Projector identities for a valence-bond solid on a triangle with a tail

H is a sum over bonds i–j of polynomials in x = Sᵢ·Sⱼ (ħ = 1). Enclose its lowest eigenvalue E₀ for
  (a) spins 1, 1, 5/2, 3/2, with x² + 2x on 1–2; 2x² + 9x on 1–3, 2–3; 4x on 3–4
  (b) spins 1, 1, 2, 1, with x² + 3x on 1–2; x² + 5x on 1–3, 2–3; x on 3–4
  (c) spins 1, 1, 3/2, 1/2, with x² + 2x on 1–2; 2x² + 7x on 1–3, 2–3; 4x on 3–4
  (d) spins 1, 1, 2, 1, with x² + 4x on 1–2; x² + 4x on 1–3, 2–3; x on 3–4

(a) On a bond of total spin S, x = [S(S+1) − sᵢ(sᵢ+1) − sⱼ(sⱼ+1)]/2, which gives each term's whole spectrum:
bonds | S | x | term
1–2 | 0, 1, 2 | −2, −1, 1 | 0, −1, 3
1–3, 2–3 | 3/2, 5/2, 7/2 | −7/2, −1, 5/2 | −7, −7, 35
3–4 | 1, 2, 3, 4 | −21/4, −13/4, −1/4, 15/4 | −21, −13, −1, 15
The least values give E₀ ≥ −1 + 2·(−7) − 21 = −36.

Following Affleck, Kennedy, Lieb and Tasaki, split each spin s into 2s spins ½, put m singlets on each bond, and symmetrize each site. A bond then has S ≤ sᵢ + sⱼ − m. Expanding this state in coherent states shows that its ⟨x⟩ is (sᵢ + 1)(sⱼ + 1) times the mean of Ωᵢ·Ωⱼ for unit vectors with the weight Π(1 − Ωᵢ·Ωⱼ)ᵐ. On a bond in no loop, that mean is −m/(m + 2). On a loop of L single bonds it is (u + uᴸ⁻¹)/(1 + 3uᴸ), with u = −1/3. In the valence-bond state,
  1–2: m = 1 and S ≤ 1, so (x + 2)(x + 1) = x² + 3x + 2 vanishes and the term is −2 − x, with ⟨x⟩ = 2·2·(−1/4) = −1
  1–3, 2–3: m = 1 and S ≤ 5/2, so (2x + 7)(x + 1) = 2x² + 9x + 7 vanishes and the term is −7
  3–4: m = 3 and S ≤ 1, so x = −21/4 and the term is −21
This gives ⟨H⟩ = −1 + 2·(−7) − 21 = −36. The bounds meet, so E₀ = −36.

(b) The spectra are
bonds | S | x | term
1–2 | 0, 1, 2 | −2, −1, 1 | −2, −2, 4
1–3, 2–3 | 1, 2, 3 | −3, −1, 2 | −6, −4, 14
3–4 | 1, 2, 3 | −3, −1, 2 | −3, −1, 2
The least values give E₀ ≥ −2 + 2·(−6) − 3 = −17.

In the valence-bond state,
  1–2: m = 1 and S ≤ 1, so (x + 2)(x + 1) = x² + 3x + 2 vanishes and the term is −2
  1–3, 2–3: m = 1 and S ≤ 2, so (x + 3)(x + 1) = x² + 4x + 3 vanishes and the term is −3 + x, with ⟨x⟩ = 2·3·(−1/4) = −3/2
  3–4: m = 2 and S ≤ 1, so x = −3 and the term is −3
This gives ⟨H⟩ = −2 + 2·(−9/2) − 3 = −14.

Hence −17 ≤ E₀ ≤ −14, a gap of 30% of the combined range of the leftover multiples of x (10). Numerically (uncertified) E₀ ≈ −14.0000, so the lower bound has all of the slack.

(c) The spectra are
bonds | S | x | term
1–2 | 0, 1, 2 | −2, −1, 1 | 0, −1, 3
1–3, 2–3 | 1/2, 3/2, 5/2 | −5/2, −1, 3/2 | −5, −5, 15
3–4 | 1, 2 | −5/4, 3/4 | −5, 3
The least values give E₀ ≥ −1 + 2·(−5) − 5 = −16.

In the valence-bond state,
  1–2: m = 1 and S ≤ 1, so (x + 2)(x + 1) = x² + 3x + 2 vanishes and the term is −2 − x, with ⟨x⟩ = 2·2·(−1/4) = −1
  1–3, 2–3: m = 1 and S ≤ 3/2, so (2x + 5)(x + 1) = 2x² + 7x + 5 vanishes and the term is −5
  3–4: m = 1 and S ≤ 1, so x = −5/4 and the term is −5
This gives ⟨H⟩ = −1 + 2·(−5) − 5 = −16. The bounds meet, so E₀ = −16.

(d) The spectra are
bonds | S | x | term
1–2 | 0, 1, 2 | −2, −1, 1 | −4, −3, 5
1–3, 2–3 | 1, 2, 3 | −3, −1, 2 | −3, −3, 12
3–4 | 1, 2, 3 | −3, −1, 2 | −3, −1, 2
The least values give E₀ ≥ −4 + 2·(−3) − 3 = −13.

In the valence-bond state,
  1–2: m = 1 and S ≤ 1, so (x + 2)(x + 1) = x² + 3x + 2 vanishes and the term is −2 + x, with ⟨x⟩ = 2·2·(−1/4) = −1
  1–3, 2–3: m = 1 and S ≤ 2, so (x + 3)(x + 1) = x² + 4x + 3 vanishes and the term is −3
  3–4: m = 2 and S ≤ 1, so x = −3 and the term is −3
This gives ⟨H⟩ = −3 + 2·(−3) − 3 = −12.

Hence −13 ≤ E₀ ≤ −12, a gap of 33% of the combined range of the leftover multiples of x (3). Numerically E₀ ≈ −12.0000, so the lower bound has all of the slack.